Flux 0 or π in the t–J model on a chain with triangles and four sites per cell

Spin-½ electrons move on an infinite one-dimensional lattice with sites A, B, C and D in each cell, and the operators c are projected so that no site is doubly occupied. Each cell's bonds, with the far end's cell offset in brackets, are of three types:
  α: A–B, A–D
  β: B–D
  γ: C–D, B–C(1)
Coordination numbers are 2 for A and C, and 3 for B and D.

  H = Σ_bonds [−t T_ij + J(S_i·S_j − (1/4) n_i n_j)],

with T_ij = Σ_σ (c†_iσ c_jσ + h.c.), n_i = n_i↑ + n_i↓ and S_i the spin at i. Here t = 1 and J = 1. In a second model t has the opposite sign on B–D, in every cell. Which has the lower ground-state energy per site e, at n = 1/8, 1/4, 1/2, 5/8 and 3/4 electrons per site?

Bounds are rounded outwards (lower ones down, upper ones up), and a tiny safety margin can shift even round values. Gaps come from the printed numbers.

Only the product of signs around a ring matters. The mean diagonal element of the k-th power of the matrix −t_ij sums closed walks of k steps. For k = 2 to 5 it is 2.5, −1.5, 10.5 and −12.5 in the first model, and 2.5, 1.5, 10.5 and 12.5 in the second, so rings of three sites tell them apart.

Lower bounds come from Anderson's argument. In a symmetry-averaged state equivalent terms have equal means, so one cell of H − μ Σ n_i has the same mean as any cluster operator h with the same total coefficient for each type of term. That mean is at least the lowest level of h over all particle numbers. The equivalent sites are B ~ D. In the second model the symmetries may change signs of c, so within a type a hopping on a reversed bond counts with a minus sign. The coefficients are optimized on the sites A0 B0 C0 D0 C1, and then on A0 B0 C0 D0 A1 B1 C1 D1 C2, there with T_ij and S_i·S_j allowed on further pairs, in 1 s a point. Sites are named by position, so B1 is site B of cell 1. Upper bounds are from matrix-product states of bond dimension up to 56. The gap between the two is given relative to the energy that the upper bound gains over uncorrelated sites, filled at random.

For the first model at n = 1/2, with sites numbered from 1 as listed, the coefficients on five sites, at μ = −0.46, round to
  h = −2(T_12 + T_14)/2 − T_24 − 2(T_25 + T_34)/2 + 2(S_1·S_2 + S_1·S_4)/2 + S_2·S_4 + 2(S_2·S_5 + S_3·S_4)/2 − 0.5(n_1 n_2 + n_1 n_4)/2 − 0.25 n_2 n_4 − 0.5(n_2 n_5 + n_3 n_4)/2 + 0.46 n_1 + 0.92(n_2 + n_4)/2 + 0.46(n_3 + n_5)/2.
With 0, 1, 2, … electrons the lowest levels are about 0.00, −1.87, −2.960, −2.962, −2.54, −1.28. The proved minimum gives e ≥ [−2.9620 − 0.46 × 2]/4 = −0.9705. A separate certificate, not shown, has less rounded coefficients, and its own minimum over all particle numbers gives −0.9703.

For the second, the coefficients on five sites, at μ = −0.66, round to
  h = −2(T_12 + T_14)/2 + T_24 − 2(T_25 + T_34)/2 + 2(S_1·S_2 + S_1·S_4)/2 + S_2·S_4 + 2(S_2·S_5 + S_3·S_4)/2 − 0.5(n_1 n_2 + n_1 n_4)/2 − 0.25 n_2 n_4 − 0.5(n_2 n_5 + n_3 n_4)/2 + 0.66 n_1 + 1.32(n_2 + n_4)/2 + 0.66(n_3 + n_5)/2.
The levels are about 0.00, −1.06, −1.919, −1.916, −1.79, −0.48. The proved minimum gives e ≥ [−1.9186 − 0.66 × 2]/4 ≥ −0.8097. A separate certificate with less rounded coefficients gives −0.8094.

The table's other lower bounds, including all those on 9 sites, come from separate certificates that are not shown. Unless stated otherwise, what follows uses the better lower bound in each row.
n | model | lower bound, 5 sites | lower bound, 9 sites | upper bound | uncorrelated sites | gap
1/8 | first | −0.3203 | −0.3181 | −0.3123 | −0.0049 | 1.9%
1/8 | second | −0.2501 | −0.2478 | −0.2435 | −0.0049 | 1.8%
1/4 | first | −0.6154 | −0.5996 | −0.5907 | −0.0195 | 1.6%
1/4 | second | −0.4835 | −0.4680 | −0.4612 | −0.0195 | 1.5%
1/2 | first | −0.9703 | −0.9486 | −0.9424 | −0.0781 | 0.72%
1/2 | second | −0.8094 | −0.7812 | −0.7782 | −0.0781 | 0.43%
5/8 | first | −1.0109 | −0.9899 | −0.9788 | −0.1221 | 1.3%
5/8 | second | −0.8884 | −0.8508 | −0.8422 | −0.1221 | 1.2%
3/4 | first | −0.9917 | −0.9710 | −0.9642 | −0.1758 | 0.86%
3/4 | second | −0.9468 | −0.8674 | −0.8563 | −0.1758 | 1.6%

The second energy minus the first lies, at
  n = 1/8: between −0.2478 + 0.3123 = 0.0645 and −0.2435 + 0.3181 = 0.0746, so the first model is lower.
  n = 1/4: between −0.4680 + 0.5907 = 0.1227 and −0.4612 + 0.5996 = 0.1384, so the first model is lower.
  n = 1/2: between −0.7812 + 0.9424 = 0.1612 and −0.7782 + 0.9486 = 0.1704, so the first model is lower.
  n = 5/8: between −0.8508 + 0.9788 = 0.128 and −0.8422 + 0.9899 = 0.1477, so the first model is lower.
  n = 3/4: between −0.8674 + 0.9642 = 0.0968 and −0.8563 + 0.9710 = 0.1147, so the first model is lower.
The 5-site bounds already decide n = 1/8, 1/4, 1/2, 5/8 and 3/4.